A lower bound worked in full for H₂AsNH with its H1–N–As–H2 dihedral at 90°, (3e, 3o)

The model geometry is C1, with these bond lengths in Å: As–N 1.82; N–H1 1.03; As–H2 1.52; As–H3 1.53. Angles: H2–As–N 97°, H3–As–N 102°, H1–N–As 109°. Dihedrals: H2–As–N–H1 149°, H3–As–N–H1 52°. From there the two halves turn rigidly about As–N, until the dihedral H1–N–As–H2 is 90°. H is the Coulomb Hamiltonian of 3 electrons in the 3 natural orbitals of a doublet CASSCF/def2-SVP solution, with 20 inner orbitals kept full.

Orbitals (main atomic weights):
1: σ(As–N); N 2p 57%, As 4p 32%
2: N 2p
3: σ*(As–N); As 4p 46%, N 2p 24%, non-valence 10%

With E_pq = Σ_σ a†_pσ a_qσ, and leaving out the constant energy of the nuclei and inner orbitals, H = Σ h_pq E_pq + ½ Σ (pq|rs)(E_pq E_rs − δ_qr E_ps). The integrals below, rounded to whole millihartrees (mEh), define this finite model, whose lower bounds say nothing about the continuum. Those not related to them by permutation symmetry are zero.
h₁₁ = −1735, h₂₂ = −1498, h₃₃ = −992, h₁₂ = 4, h₁₃ = −290, h₂₃ = −7
(11|11) = 607, (22|22) = 642, (33|33) = 592, (11|22) = 518, (11|33) = 580, (22|33) = 506
(12|12) = 35, (13|13) = 161, (23|23) = 23
(11|12) = −3, (11|13) = 130, (11|23) = 3, (12|13) = −1, (12|22) = −1, (12|23) = 22, (12|33) = −1, (13|22) = 171, (13|23) = 1, (13|33) = 126, (22|23) = 4, (23|33) = 3

Enclose its lowest doublet energy E by a trial state and a certificate short enough to check.

Energy bounds are rounded outwards (lower ones down, upper ones up), and floors on eigenvalues and the certificate's constant are rounded down. Gaps come from the printed energies.

The determinant Φ with occupations |210⟩ has E₀ = 2h₁₁ + h₂₂ + (11|11) + 2(11|22) − (12|12) = −3360. These orthogonal functions have its spin:
E₃₁²Φ/2, with coupling to Φ (13|13) = 161, lies −2h₁₁ + 2h₃₃ − (11|11) + (33|33) − 2(11|22) + 2(22|33) + (12|12) − (23|23) = 1459 above it
E₃₂E₂₁Φ, with squared norm 2 and coupling to Φ h₁₃ + (11|13) + (12|23) + (13|22) = 33
On Φ and these, H − E₀ has the lower triangle [0; 161, 1459; 33, −37, 1328]. The coefficients 1, −0.11, −0.03 give E ≤ −3360 − 18.7951/1.0139 ≤ −3378.53. Full CI, which is numerically exact, gives E ≤ −3378.969, so the correlation energy E₀ − E is 18.969 mEh.

On 3 electrons, H is a sum over pairs of K = (h + h′)/2 + v, where h and h′ act on the pair's two electrons and v is their repulsion. A doublet has on average 1.5 singlet and 1.5 triplet pairs. Each costs at least K's lowest eigenvalue for its spin (the D condition). The normalized pair 11 has 2×(−1735)/2 + 607 = −1128.0, and 12 has (−1735 − 1498)/2 + 518 ± 35. Here are K's blocks, as rounded lower triangles, each with a floor on its eigenvalues that was proved by exact elimination.
Singlet 11, 12, 13, 22, 23, 33: [−1128.0; −1.4, −1063.5; −21.2, −1.5, −622.5; 35.0, 1.4, 31.1, −856.0; −1.4, 48.0, 2.0, 0.7, −716.0; 161.0, 1.4, −26.9, 23.0, −0.7, −400.0] ≥ −1165.5
Triplet 12, 13, 23: [−1133.5; 0.5, −944.5; −4.0, 0, −762.0] ≥ −1133.6
So E ≥ −1.5×1165.5 − 1.5×1133.6 ≥ −3448.7, a gap of 368% of the correlation energy.

Holes give the Q condition. The full shell has the Fock elements F₁₁ = −1735 + 607 + 2×518 − 35 + 2×580 − 161 = 872, F₂₂ = −1498 + 642 + 2×518 − 35 + 2×506 − 23 = 1134, F₃₃ = −992 + 592 + 2×580 − 161 + 2×506 − 23 = 1588, F₁₂ = −3, F₁₃ = 286 and F₂₃ = 7, and the energy tr(h + F) = −631. Its 3 holes have −F for h and the same repulsion, and form 1.5 singlet and 1.5 triplet pairs.
Singlet 11, 12, 13, 22, 23, 33: [−265.0; −2.1, −450.0; −18.4, −1.5, −489.0; 35.0, 0.7, 31.1, −492.0; −1.4, 50.0, 1.5, 0.7, −832.0; 161.0, 1.4, −24.0, 23.0, −0.7, −996.0] ≥ −1031.2
Triplet 12, 13, 23: [−520.0; 0.5, −811.0; −6.0, −0.5, −878.0] ≥ −878.2
So E ≥ −631 − 1.5×1031.2 − 1.5×878.2 = −3495.1, a gap of 612%.

Subtracting squares first does better. Let γ_pq = ⟨E_pq⟩ and Γ_pq,rs = Σ_στ ⟨a†_pσ a†_qτ a_sτ a_rσ⟩ = Γ_qp,sr = Γ_rs,pq in a real state, so that ⟨H⟩ = Σ h_pq γ_pq + ½ Σ (pr|qs) Γ_pq,rs. ‖B‖² is ⟨B†B⟩ summed over any spin components, P†_pq = a†_p↑a†_q↓ + a†_q↑a†_p↓ (one term if p = q), and σ_pq = a†_p σ a_q with Pauli's matrices.
s₁ = ‖σ₁₁ − 0.05σ₁₃ − 0.01σ₂₂‖² = 3γ₁₁ + 0.0003γ₂₂ + 0.0075γ₃₃ − 0.3γ₁₃ − 3Γ₁₁,₁₁ + 0.02Γ₁₂,₁₂ + 0.04Γ₁₂,₂₁ − 0.005Γ₁₃,₁₃ − 0.0025Γ₁₃,₃₁ − 0.0003Γ₂₂,₂₂ + 0.3Γ₁₁,₁₃ − 0.002Γ₁₂,₂₃ − 0.001Γ₁₂,₃₂
s₂ = ‖σ₁₃ − 0.11σ₃₁ + 0.05σ₁₁ − 0.05σ₂₂‖² = 0.0438γ₁₁ + 0.0075γ₂₂ + 3γ₃₃ + 0.3γ₁₃ − 0.0075Γ₁₁,₁₁ + 0.005Γ₁₂,₁₂ + 0.01Γ₁₂,₂₁ − 2.0242Γ₁₃,₁₃ − 1.0121Γ₁₃,₃₁ − 0.0075Γ₂₂,₂₂ − 0.267Γ₁₁,₁₃ + 0.66Γ₁₁,₃₃ + 0.178Γ₁₂,₂₃ + 0.089Γ₁₂,₃₂
s₃ = ‖σ₃₃ − 0.11σ₂₃‖² = 3.0363γ₃₃ − 0.0242Γ₂₃,₂₃ − 0.0121Γ₂₃,₃₂ − 3Γ₃₃,₃₃ + 0.66Γ₂₃,₃₃
s₄ = ‖P†₂₂ + 0.84P†₁₁ + 0.09P†₃₃‖² = 1.7137 − 0.7056γ₁₁ − γ₂₂ − 0.0081γ₃₃ + 0.3528Γ₁₁,₁₁ + 0.5Γ₂₂,₂₂ + 0.00405Γ₃₃,₃₃ + 0.84Γ₁₁,₂₂ + 0.0756Γ₁₁,₃₃ + 0.09Γ₂₂,₃₃
s₅ = ‖P†₁₂ + 0.22P†₂₂‖² = 2.0484 − γ₁₁ − 1.0484γ₂₂ − 0.44γ₁₂ + Γ₁₂,₁₂ + Γ₁₂,₂₁ + 0.0242Γ₂₂,₂₂ + 0.44Γ₁₂,₂₂

In ⟨H⟩ − 16.2s₁ − 226s₂ − 20.1s₃ − 37.8s₄ − 10.7s₅, these coefficients change:
constant: −1.7137×37.8 − 2.0484×10.7 ≥ −86.7
γ₁₁: −1735 − 3×16.2 − 0.0438×226 + 0.7056×37.8 + 10.7 ≈ −1756.13
γ₂₂: −1498 − 0.0003×16.2 − 0.0075×226 + 37.8 + 1.0484×10.7 ≈ −1450.68
γ₃₃: −992 − 0.0075×16.2 − 3×226 − 3.0363×20.1 + 0.0081×37.8 ≈ −1730.84
γ₁₂: 8 + 0.44×10.7 ≈ 12.71
γ₁₃: −580 + 0.3×16.2 − 0.3×226 = −642.94
Γ₁₁,₁₁: 303.5 + 3×16.2 + 0.0075×226 − 0.3528×37.8 ≈ 340.46
Γ₁₂,₁₂: 518 − 0.02×16.2 − 0.005×226 − 10.7 ≈ 505.85
Γ₁₂,₂₁: 35 − 0.04×16.2 − 0.01×226 − 10.7 ≈ 21.39
Γ₁₃,₁₃: 580 + 0.005×16.2 + 2.0242×226 ≈ 1037.55
Γ₁₃,₃₁: 161 + 0.0025×16.2 + 1.0121×226 ≈ 389.78
Γ₂₂,₂₂: 321 + 0.0003×16.2 + 0.0075×226 − 0.5×37.8 − 0.0242×10.7 ≈ 303.54
Γ₂₃,₂₃: 506 + 0.0242×20.1 ≈ 506.49
Γ₂₃,₃₂: 23 + 0.0121×20.1 ≈ 23.24
Γ₃₃,₃₃: 296 + 3×20.1 − 0.00405×37.8 ≈ 356.15
Γ₁₁,₁₃: 260 − 0.3×16.2 + 0.267×226 ≈ 315.48
Γ₁₁,₂₂: 35 − 0.84×37.8 ≈ 3.25
Γ₁₁,₃₃: 161 − 0.66×226 − 0.0756×37.8 ≈ 8.98
Γ₁₂,₂₂: −2 − 0.44×10.7 ≈ −6.71
Γ₁₂,₂₃: 44 + 0.002×16.2 − 0.178×226 ≈ 3.8
Γ₁₂,₃₂: 342 + 0.001×16.2 − 0.089×226 ≈ 321.9
Γ₂₂,₃₃: 23 − 0.09×37.8 ≈ 19.6
Γ₂₃,₃₃: 6 − 0.66×20.1 ≈ −7.27
Sharing each, unrounded, among its equal moments gives new integrals, and a new K.
Singlet 11, 12, 13, 22, 23, 33: [−1075.21; 0.25, −1076.17; −4.23, −1.50, −316.16; 3.25, −0.25, 31.11, −843.60; −1.41, 2.12, 3.18, 0.71, −1061.03; 8.98, 1.41, −49.12, 19.60, −10.09, −1018.55] ≥ −1076.63
Triplet 12, 13, 23: [−1118.95; 0.50, −1095.71; 1.69, 1.18, −1107.52] ≥ −1119.20
So E ≥ −86.7 − 1.5×1076.63 − 1.5×1119.20 ≥ −3380.45, a gap of 7.8%, and with the short trial state −3380.45 ≤ E ≤ −3378.53.

What each square buys, with the weights optimized afresh each time:
square | E ≥ with those up to it | E ≥ with all but it
s₁ | −3407.2 | −3388.9
s₂ | −3390.0 | −3392.3
s₃ | −3386.8 | −3385.2
s₄ | −3382.9 | −3384.5
s₅ | −3380.5 | −3382.9

A semidefinite program over all squares of aa, a†a† and a†a (DQG) certifies −3379.480 (a gap of 2.7%, in 0.01 s). Adding T1 and T2′, the sums of two squares of cubic operators whose three-electron terms cancel, gives −3378.970 (exact but for rounding).